Particular solutions in a notched quadrilateral

The vertices are A(0, 0), B(5, 2), C(0, 4) and D(2, 2), anticlockwise. Enclose the lowest eigenvalues of the continuum −∇² with hard walls.

Bounds are rounded outwards (lower ones down, upper ones up), and the relative error ε is rounded up.

In polar coordinates about a corner, with θ = 0 on the next side and continuous across the polygon, write [ν] = J_ν(2.41r) sin νθ. If ν is a multiple of 180°/angle, this vanishes on both adjacent sides. The sum u of the terms below solves −∇²u = 2.41²u exactly, and is fitted to be small on the walls. Every fit starts from an accurate finite-element estimate of the level.

corner | angle | terms | r, θ at (2.8, 2) | value there
A | 23.20° | none | 3.441, 13.7° | 0
B | 43.60° | none | 2.200, 21.8° | 0
C | 23.20° | none | 3.441, 9.5° | 0
D | 270° | 1.28[2/3] − 0.56[2] + 0.91[10/3] − 0.67[14/3] − 0.11[6] + 0.62[22/3] | 0.8000, 135.0° | 1.001

side | u at its midpoint, corner by corner | proved bound on its size along the side
AB | −0.0028 | 0.016
BC | −0.0028 | 0.016
CD | 0 | 7.9×10⁻¹⁴⁰
DA | 0 | 7.9×10⁻¹⁴⁰

On the disc of radius 0.8 about (2.8, 2), the angular mean of u is 1.001 J₀(2.41r), whose square integrates to 1.001²π×0.8²(J₀² + J₁²), with J₀ = 0.266 and J₁ = 0.580 at the rim. So ‖u‖ ≥ 0.905. Then ε = (wall maximum)√area/‖u‖ ≤ 0.016√6/0.905 ≤ 0.044, and Moler–Payne puts a level between 2.41²/(1 ± ε), in [5.56, 6.08]. It is λ₁, since finite elements prove λ₂ ≥ 11.6. Longer sums, with the wavenumber refitted, give:

terms | relative error ε | lower | upper | time
16 | 0.041 | 5.58 | 6.07 | 0.2 s
24 | 0.0017 | 5.815 | 5.836 | 0.3 s
32 | 0.00052 | 5.8220 | 5.8282 | 0.4 s
40 | 5.5×10⁻⁵ | 5.82477 | 5.82542 | 0.4 s
48 | 9.8×10⁻⁶ | 5.82504 | 5.82516 | 0.5 s

With one corner left out and all 32 terms placed at the others, ε is 0.84 without D (ν = 2/3), 0.00033 without A (ν = 7.759), 0.00033 without C (ν = 7.759) and 0.00016 without B (ν = 4.128).

Higher levels are enclosed in the same way, and numbered by finite-element bounds on their neighbours.

level | the one before ≤ | the next ≥ | ε, 48 terms | enclosure
2 | 5.83 | 12.4 | 2.1×10⁻⁵ | 11.81119 to 11.81169
3 | 11.9 | 17.0 | 2.2×10⁻⁵ | 12.62385 to 12.62442
4 | 12.7 | 19.4 | 5.2×10⁻⁶ | 17.36880 to 17.36899